An electron in a disc with a magnetic field and a Robin wall: Temple and Lehmann bounds

In effective atomic units, H = ½(−i∇ + A)² acts in the 2D continuum region r < 1.5, with ∂ψ/∂r = −½ψ at r = 1.5. The vector potential A_φ = 2r describes a uniform field B = 4. States go as e^(imφ). Enclose E, the lowest level with m = 1. Levels are counted within that sector.

Bounds, including intermediate ones, are rounded outwards (lower ones down, upper ones up). Gaps and percentages come from the printed numbers.

If E < ρ ≤ E₂, the second level, then (H − E)(H − ρ) ≥ 0. That gives Temple's E ≥ ⟨H⟩ − variance/(ρ − ⟨H⟩) whenever ⟨H⟩ < ρ. Here ½(m/r + A_φ)² = 0.5/r² + 2 + 2r². Since 2 + 2r² ≥ 2, and the second level without it is at least 6.659, E₂ ≥ 8.659. Rounding down, take ρ = 8.6.

Put r = 1.5x and write the radial function as r f(x). On 0 < x < 1,
  Hf = [−4x f″ − 12f′ + (36x + 81x³)f]/(18x).
The measure is x³ dx, and f needs f′(1) = −(7/4)f(1). The first three basis functions are
  f₁ = 15 − 7x²,  Hf₁ = 382/9 + (107/2)x² − (63/2)x⁴
  f₂ = 23x² − 15x⁴,  Hf₂ = −368/9 + 126x² + (147/2)x⁴ − (135/2)x⁶
  f₃ = 31x⁴ − 23x⁶,  Hf₃ = −(496/3)x² + (922/3)x⁴ + (187/2)x⁶ − (207/2)x⁸
i, j | ⟨fᵢ, fⱼ⟩ | ⟨fᵢ, Hfⱼ⟩ | ⟨Hfᵢ, Hfⱼ⟩
1, 1 | 219/8 | 172339/1080 | 12655147/12960
1, 2 | 79/4 | 266993/2160 | 2767843/3240
2, 2 | 127/8 | 107066/945 | 24538769/25920
1, 3 | 1841/120 | 1508/15 | 27546571/36288
2, 3 | 2753/210 | 113559/1120 | 17589365/18144
3, 3 | 3793/336 | 164209/1680 | 9758003/8640

Alone, f₁ has ⟨H⟩ = 172339/29565 ≈ 5.8292 and variance 1.6913. Subtracting 1.6913/2.7708 ≈ 0.6104 gives E ≥ 5.218.
The 2×2 secular equation ε² − 16.898065ε + 62.906225 ≈ 0 has roots 5.5371 and 11.362 (rounded up), so E ≤ 5.5371. Lehmann's vector, which maximizes the Temple bound, is near
  f = 2f₁ − f₂ = 30 − 37x² + 15x⁴,
  Hf = 1132/9 − 19x² − (273/2)x⁴ + (135/2)x⁶,
with ⟨H⟩ ≈ 5.54520 and variance 0.2057. Subtracting 0.2057/3.055 ≈ 0.06733 gives E ≥ 5.4778.
The 3×3 secular equation ε³ − 40.321366ε² + 447.70593ε − 1411.0393 ≈ 0 has roots 5.5213, 10.531 and 24.270 (rounded up), so E ≤ 5.5213. Lehmann's vector is near
  f = 16f₁ − 12f₂ + 3f₃ = 240 − 388x² + 273x⁴ − 69x⁶,
  Hf = 10528/9 − 1152x² − 464x⁴ + (2181/2)x⁶ − (621/2)x⁸,
with ⟨H⟩ ≈ 5.52477 and variance 0.02754. Subtracting 0.02754/3.075 ≈ 0.00896 gives E ≥ 5.51581.

More polynomials close the gap, which is given relative to Δ = E₂ − E ≈ 4.95:
functions | Ritz upper | Temple with Ritz's vector | Lehmann lower | gap/Δ | seconds
1 | 5.83 | 5.21 | 5.21 | 0.13 | 0.002
2 | 5.538 | 5.445 | 5.484 | 0.011 | 0.002
3 | 5.5213 | 5.5133 | 5.5163 | 0.0010 | 0.003
4 | 5.52064 | 5.52038 | 5.52047 | 3.4e-5 | 0.005
6 | 5.520629490 | 5.520629422 | 5.520629452 | 7.7e-9 | 0.007

The lower bound that each floor gives, with three functions (the last is min Hψ/ψ for a polynomial with one node):
floor | ρ | Lehmann
potential's minimum | 8.659 | 5.51644
local energy | 10.46 | 5.52055
At ρ = 8.6, raising the lower bound from 5.5163 to 5.520629452 closes 87% of the 3-function gap.

The sector's lowest level of H + gr² is concave in g, with slope ⟨r²⟩. Local-energy bounds put it above 5.6248 at g = 0.1, above 5.4150 at g = −0.1 and below 5.5207 at g = 0. The two chords give 1.041 ≤ ⟨r²⟩ ≤ 1.057.